The mean square charge of S in BeS from density matrices under an energy cap

BeS has a bond of 1.75 Å, with z pointing from Be to S. Ĥ is the Coulomb Hamiltonian of 8 electrons (12 more are frozen) in 8 orbitals: 5σ² 6σ² 2π⁴ of Hartree–Fock (RHF) in cc-pVTZ, and the 4 virtual combinations closest to the ANO-RCC-MB space. Its rounded integrals define a finite-basis problem, not the continuum one. Energies are in mEh, with totals counted from E(RHF) = −412.142 Eh. The Fock levels are 5σ −857 (76% on S), 6σ −414 (83% on S), 2π −335 (79% on S), 7σ −38 (94% on Be), 3π 134 (79% on Be) and 8σ 449 (64% on Be). Percentages are uncertified weights of orbitals on atoms and, below, of vectors in excitations i → a of the RHF determinant (only the largest are listed).

ψ is the lowest of 492 ¹A₁ states (in C₂v), and A is the mean square charge of S, (n − 6)², where n counts the electrons in its valence atomic orbitals. Operators are projected on these states. Atomic orbitals are the valence ANO-RCC-MB functions, projected on the active orbitals and Löwdin-orthogonalized. Enclose ⟨A⟩ in ψ by semidefinite programs over the 352 elements of the one- and two-electron density matrices, given the electron number N, the spin S and an upper bound U on the energy. Bounds are rounded outwards. Widths are taken from the printed bounds; other table entries, intermediate steps and diagnostics use unrounded values.

On the ¹A₁ states, verified factorizations give A₋ = 0 ≤ A ≤ A₊ = 36. Every state has ⟨O†O⟩ ≥ 0 for O ~ aa (D), a†a† (Q) and a†a (G), and ⟨O†O + OO†⟩ ≥ 0 for aaa (T1) and a†aa (T2). For O ~ a†a that keep its spin and spatial symmetry, the eigenstate ψ also obeys 8 Brillouin equations ⟨[Ĥ, O]⟩ = 0 (B) and, being the lowest, stability, ⟨[O†, [Ĥ, O]]⟩ ≥ 0 (St). So ⟨A⟩ lies between the extremes of A over all density matrices that pass these tests and have ⟨Ĥ⟩ ≤ U; no gap is needed. With U = −55.66, from full CI, verified dual solutions give these intervals, whose widths are in units of 0.528, the distance from RHF's 1.308 to the uncertified true 0.780:
conditions | largest block | seconds | energy ≥ | ⟨A⟩ | width
D and occupations ≤ 2 | 16 | 0.40 | −1641 | [−8.1, 10.5] | 35
DQ | 16 | 0.54 | −399 | [−8.1, 1.3] | 18
DQG | 24 | 1.2 | −61.1 | [0.59, 0.93] | 0.64
DQG + B | 24 | 1.2 | −61.1 | [0.60, 0.91] | 0.59
DQG + T1 + T2 | 160 | 32 | −55.98 | [0.738, 0.814] | 0.14
DQG + T1 + T2 + B | 160 | 30 | −55.98 | [0.741, 0.810] | 0.13

B removes 8.8% of the DQG width. It cannot raise the energy bound, since the relaxed set is closed under orbital rotations. T1 and T2 take the distance from that bound to U from 5.44 to 0.32, for which a square-root law predicts a width of 0.34×√(0.32/5.44) ≈ 0.082; it is 0.076. Keeping occupations between 0 and 2, DQG + B gives [0.41, 0.99] without D, [0.44, 0.99] without Q and [−8.0, 1.2] without G.

On states of this N and S, with the squares O†O sorted by O's spin, the DQG certificates read, with rounded multipliers, A − 0.59 ⪰ 0.0125(U − Ĥ) + squares, whose mean in ψ includes 73% from singlet G, 9.0% from triplet G and 7.1% from singlet D; and 0.93 − A ⪰ 0.0173(U − Ĥ) + squares, whose mean in ψ includes 65% from singlet G, 15% from triplet G and 9.5% from singlet Q. DQG's extreme one-electron density matrices (uncertified) differ most in:
element | at the minimum | in ψ | at the maximum
7σ | 0.124 | 0.046 | 0.048
2π (one orbital) | 1.896 | 1.951 | 1.964
6σ | 1.899 | 1.942 | 1.955
3π (one orbital) | 0.086 | 0.051 | 0.032
The minimum has |⟨[Ĥ, O]⟩| = 16 for the rotation of 5σ into 7σ, and a violated doublet T2 condition, led by a†(3π) a(2π) a(8σ). The maximum has |⟨[Ĥ, O]⟩| = 23 for the rotation of 6σ into 8σ, and a violated doublet T2 condition, led by a†(2π) a(6σ) a(3π).

Looser caps give these intervals, beside the extremes over genuine states under the same cap:
cap U | all ¹A₁ states (uncertified) | DQG | DQG + B | DQG + B + St
none | – | [A₋, A₊] | [A₋, 34.4] | [0.0, 10.5]
0 (RHF) | [0.4, 1.4] | [0.3, 1.5] | [0.3, 1.5] | [0.3, 1.5]
−50.4 (CISD) | [0.64, 0.94] | [0.54, 1.00] | [0.55, 0.99] | [0.55, 0.99]
−55.66 (full CI) | [0.7756, 0.7840] | [0.59, 0.93] | [0.60, 0.91] | [0.60, 0.91]

With no cap, B and St leave 29% of DQG's interval, and B alone 96%. The RHF value, 1.3075, is first excluded by DQ, and DQG + T1 + T2 + B proves that correlation in this space lowers ⟨A⟩ by 0.497 to 0.567.